Ground-state phase diagram of the lattice gas on the triangular bilayer

The infinite triangular bilayer consists of the integer points (x, y, z) with z = 0 or 1, with metric R² = x² + xy + y² + z². Each site has an occupation n = 0 or 1, and H = Σ V nᵢnⱼ + Σ W nᵢnⱼnₖ − Σ μ nᵢ, counting each pair once, with couplings labelled by symmetry class. W acts on every image of the equilateral triangle (0,0,0), (1,0,0), (0,1,0) (2 per site).

class | R² | example | pairs per site
1 | 1 | (0,0,0) to (1,0,0), Δz = 0 | 3
1′ | 1 | (0,0,0) to (0,0,1), Δz = ±1 | 1/2

Bound the ground-state energy per site, E₀, for all real V₁, V₁′, W and μ.

With spatial averages θ = ⟨n⟩, P = ⟨nᵢnⱼ⟩ and T = ⟨nᵢnⱼnₖ⟩, the energy per site is E = −μθ + 3V₁P₁ + (1/2)V₁′P₁′ + 2WT. An inequality that holds in every state of a small cluster can be averaged over all the cluster's symmetry images. That makes it a linear constraint on these moments in any configuration, periodic or not. Below, a, b, c, … are the values on a cluster's sites, in order, and brackets give the classes of their pairs.

On the pair a (0,0,0), b (0,0,1) [in class 1′], L₁ = ⟨b(1−a)⟩ = θ − P₁′ ≥ 0.
On the sites of L₁, L₂ = ⟨(1−a)(1−b)⟩ = 1 − 2θ + P₁′ ≥ 0.
On the equilateral triangle a (0,0,0), b (1,0,0), c (0,1,0) [all pairs in class 1; abc in T], ⟨ab(1−c) + ac(1−b) + bc(1−a)⟩ = 3P₁ − 3T, so L₃ = P₁ − T ≥ 0.
On the sites of L₃, ⟨a(1−b)(1−c) + b(1−a)(1−c) + c(1−a)(1−b)⟩ = 3θ − 6P₁ + 3T, so L₄ = θ − 2P₁ + T ≥ 0.
On the sites of L₃, L₅ = ⟨(1−a)(1−b)(1−c)⟩ = 1 − 3θ + 3P₁ − T ≥ 0.
On a (0,0,0), b (1,0,0), c (0,1,0), d (0,0,1), e (1,0,1), f (0,1,1), add these lines, whose means follow the arrows:
  −(ab + ac + bc + de + df + ef) → −6P₁
  ad + be + cf → 3P₁′
  2(abc + def) → 4T
Over 2⁶ states the least sum is −1, so L₆ = 1 − 6P₁ + 3P₁′ + 4T ≥ 0.
On the sites of L₆, add:
  −(a + b + c + d + e + f) → −6θ
  ab + ac + bc + de + df + ef → 6P₁
  ad + be + cf → 3P₁′
  −2(abc + def) → −4T
Over 2⁶ states the least sum is −2, so L₇ = 2 − 6θ + 6P₁ + 3P₁′ − 4T ≥ 0.

These, with the obvious P₁′ ≥ 0 and T ≥ 0, enclose a polytope with 10 vertices. As E is linear, its least value at a vertex bounds E₀ from below.

vertex | k with Lₖ = 0 | θ | P₁ | P₁′ | T | E
I | 1, 2, 3, 4, 5 | 1 | 1 | 1 | 1 | (6V₁ + V₁′ + 4W − 2μ)/2
II | 2, 3, 4, 6, 7 | 1/2 | 1/2 | 0 | 1/2 | (3V₁ + 2W − μ)/2
III | 1, 3, 4 | 0 | 0 | 0 | 0 | 0
IV | 2, 5, 6, 7 | 1/2 | 1/6 | 0 | 0 | (V₁ − μ)/2
V | 2, 3, 5, 7 | 2/3 | 1/2 | 1/3 | 1/2 | (9V₁ + V₁′ + 6W − 4μ)/6
VI | 1, 4, 5 | 2/3 | 1/3 | 2/3 | 0 | (3V₁ + V₁′ − 2μ)/3
VII | 2, 4, 5, 6 | 2/3 | 1/3 | 1/3 | 0 | (6V₁ + V₁′ − 4μ)/6
VIII | 4, 6 | 1/3 | 1/6 | 0 | 0 | (3V₁ − 2μ)/6
IX | 1, 3, 5 | 1/3 | 0 | 1/3 | 0 | (V₁′ − 2μ)/6
X | 3, 5, 7 | 1/3 | 0 | 0 | 0 | −μ/3

Periodic structures realize these:
I: the full lattice.
II: particles only where z ≡ 1 mod 2 (2-site cell).
III: the empty lattice.
IV: particles only where y + z ≡ 0 mod 2 (4-site cell).
V: vacancies only at (0,0,1), (1,0,1), with periods (1,1,0), (−1,2,0) (6-site cell).
VI: vacancies only where x − y ≡ 0 mod 3 (6-site cell).
VII: vacancies only where x − y − z ≡ 0 mod 3 (6-site cell).
VIII: particles only at (0,0,1), (1,0,1), with periods (1,1,0), (−1,2,0) (6-site cell).
IX: particles only where x − y ≡ 0 mod 3 (6-site cell).
X: particles only where x − y + z ≡ 0 mod 3 (6-site cell).

As all 10 are realized, the bound is always exact. A realized vertex is a ground state wherever no adjacent vertex (in brackets) is lower, for example:
VIII: 6V₁ + 6W ≥ μ (II), 2μ ≥ 3V₁ (III), μ ≤ 0 (IV), 3V₁ + V₁′ ≥ 2μ (VII).
IX: 9V₁ + V₁′ + 6W ≥ 2μ (I), 2μ ≥ V₁′ (III), 6V₁ + V₁′ ≥ 2μ (VI), V₁′ ≤ 0 (X).
X: 9V₁ + 6W ≥ μ (II), μ ≥ 0 (III), 3V₁ ≥ μ (IV), 9V₁ + V₁′ + 6W ≥ 2μ (V), V₁′ ≥ 0 (IX).

The last table starts from the box in which each moment has its own range, and admits the Lₖ by cluster size. It counts the region's vertices and those that a structure realizes. The searches whose results were kept took 0.1 s, with candidate clusters and inequalities already listed.

inequalities | vertices | realized | relative volume
none | 16 | 2 | 152
up to 2 sites | 12 | 2 | 38.1
up to 3 sites | 10 | 8 | 1.03
up to 6 sites | 10 | 10 | 1.00